Casimir inequalities for a spin-(1, ½, ½) Heisenberg strip with three sites, two squares and one hexagon per cell

Each cell n ∈ ℤ has spins aₙ, bₙ and cₙ of lengths 1, ½ and ½ (ħ = 1), and

H = Σₙ [aₙ·bₙ + aₙ·cₙ + cₙ·aₙ₊₂ + aₙ·aₙ₊₁ + bₙ·bₙ₊₁].

Bound the ground-state energy per cell, e, in exact rationals by adding angular momenta.

Bounds and percentage ranges are rounded outwards (lower ends down, upper ends up). The gap and percentages come from the printed bounds.

Averaged over n, let x = ⟨aₙ·bₙ⟩, y = ⟨aₙ·cₙ + cₙ·aₙ₊₂⟩/2, z = ⟨aₙ·aₙ₊₁⟩ and u = ⟨bₙ·bₙ₊₁⟩, so that e = x + 2y + z + u. A block here is two groups of spins, with one coupling inside each and one between them. The pairs in a group of total length A add up to [A(A + 1) − Σs(s + 1)]/2, and groups of lengths A ≥ B have a scalar product in [−B(A + 1), AB]. A block's lowest level, averaged over its images under the lattice's symmetries, is a linear inequality on the means, and a linear program combines these.

Single bonds give x ≥ −1, y ≥ −1, z ≥ −2 and u ≥ −3/4, so e ≥ −1 − 2 − 2 − 3/4 = −23/4 = −5.75.

Blocks of three spins:
- b₂·(b₁ + a₂) ≥ −½×(3/2 + 1), so x + u ≥ −5/4 (the last optimum had −7/4).
- c₁·(a₁ + a₃) ≥ −½×(2 + 1), so y ≥ −3/4 (was −1).
- a₂·(a₁ + a₃) ≥ −1×(2 + 1), so z ≥ −3/2 (was −2).
Then e = (x + u) + 2y + z ≥ −5/4 − 3/2 − 3/2 = −17/4 = −4.25. An optimal point is x = −1, y = −3/4, z = −3/2, u = −1/4.

Blocks of four spins:
- a₂·(a₁ + b₂ + a₃) ≥ −1×(5/2 + 1), so x + 2z ≥ −7/2 (was −4).
- b₂·(b₁ + a₂ + b₃) ≥ −½×(2 + 1), so x + 2u ≥ −3/2.
Then e = (1/2)(x + 2z) + (1/2)(x + 2u) + 2y ≥ −7/4 − 3/4 − 3/2 = −4. An optimal point is x = −3/4, y = −3/4, z = −11/8, u = −3/8.

Blocks of five spins:
- a₂·(a₁ + b₂ + c₂ + a₃) ≥ −1×(3 + 1), so x + y + 2z ≥ −4 (was −17/4).
Then e = (1/2)(x + y + 2z) + (1/2)(x + 2u) + (3/2)y ≥ −2 − 3/4 − 9/8 = −31/8 = −3.875. An optimal point is x = −3/4, y = −3/4, z = −5/4, u = −3/8.

Blocks of six spins:
- a₃·(c₁ + a₂ + b₃ + c₃ + a₄) ≥ −1×(7/2 + 1), so x + 2y + 2z ≥ −9/2 (was −19/4).
Then e = (1/2)(x + 2y + 2z) + (1/2)(x + 2u) + y ≥ −9/4 − 3/4 − 3/4 = −15/4 = −3.75. An optimal point is x = −1/2, y = −3/4, z = −5/4, u = −1/2.

All two-group blocks of up to six among nine consecutive spins (ordered a₁, b₁, c₁, a₂, …), with 18 unknowns, stay at −15/4.

From above, take products of blocks in which two groups at full length are coupled to their least total spin. The projection theorem gives the moments, and a bond between blocks has their product. Periods of 1, 2 and 3 cells were searched.
- Single spins, repeated every two cells: point a₁, b₂, c₂ up and b₁, c₁, a₂ down. Then x = −1/2, y = −1/2, z = −1 and u = −1/4, so e ≤ −11/4 = −2.75.
- Pairs: nothing lower was found.
- Up to five spins: nothing lower was found.

Numerically, locally translation-invariant density matrices on 9 spins certify e ≥ −3.592 (0.5 s for the best cluster tried), and a matrix-product state of bond dimension 32 certifies e ≤ −3.434 (2 s). The gap between the rational bounds −15/4 and −11/4 is 1.00, about 29% of |e| ≈ 3.434. By the numerical bounds, the rational lower bound's own error is 15 to 32% of that gap.

The matrix-product state has x = −0.639, y = −0.649, z = −1.141 and u = −0.357 (uncertified). Its excess over −15/4, which includes its own error, is the sum of each inequality's slack times its multiplier:

inequality | slack | multiplier | product
x + 2y + 2z ≥ −9/2 | 0.281 | 1/2 | 0.141
x + 2u ≥ −3/2 | 0.147 | 1/2 | 0.074
y ≥ −3/4 | 0.101 | 1 | 0.101

These products, from the rounded means, add up to 0.316.

With coupling J on the u bonds, e = x + 2y + z + Ju. Other blocks then matter too:
- b₂·(b₁ + b₃) ≥ −½×(1 + 1), so u ≥ −1/2.

J | optimal x, y, z, u | e ≥
0 to 1 | −1, −3/4, −1, −1/4 | −7/2 − (1/4)J
1 to 4 | −1/2, −3/4, −5/4, −1/2 | −13/4 − (1/2)J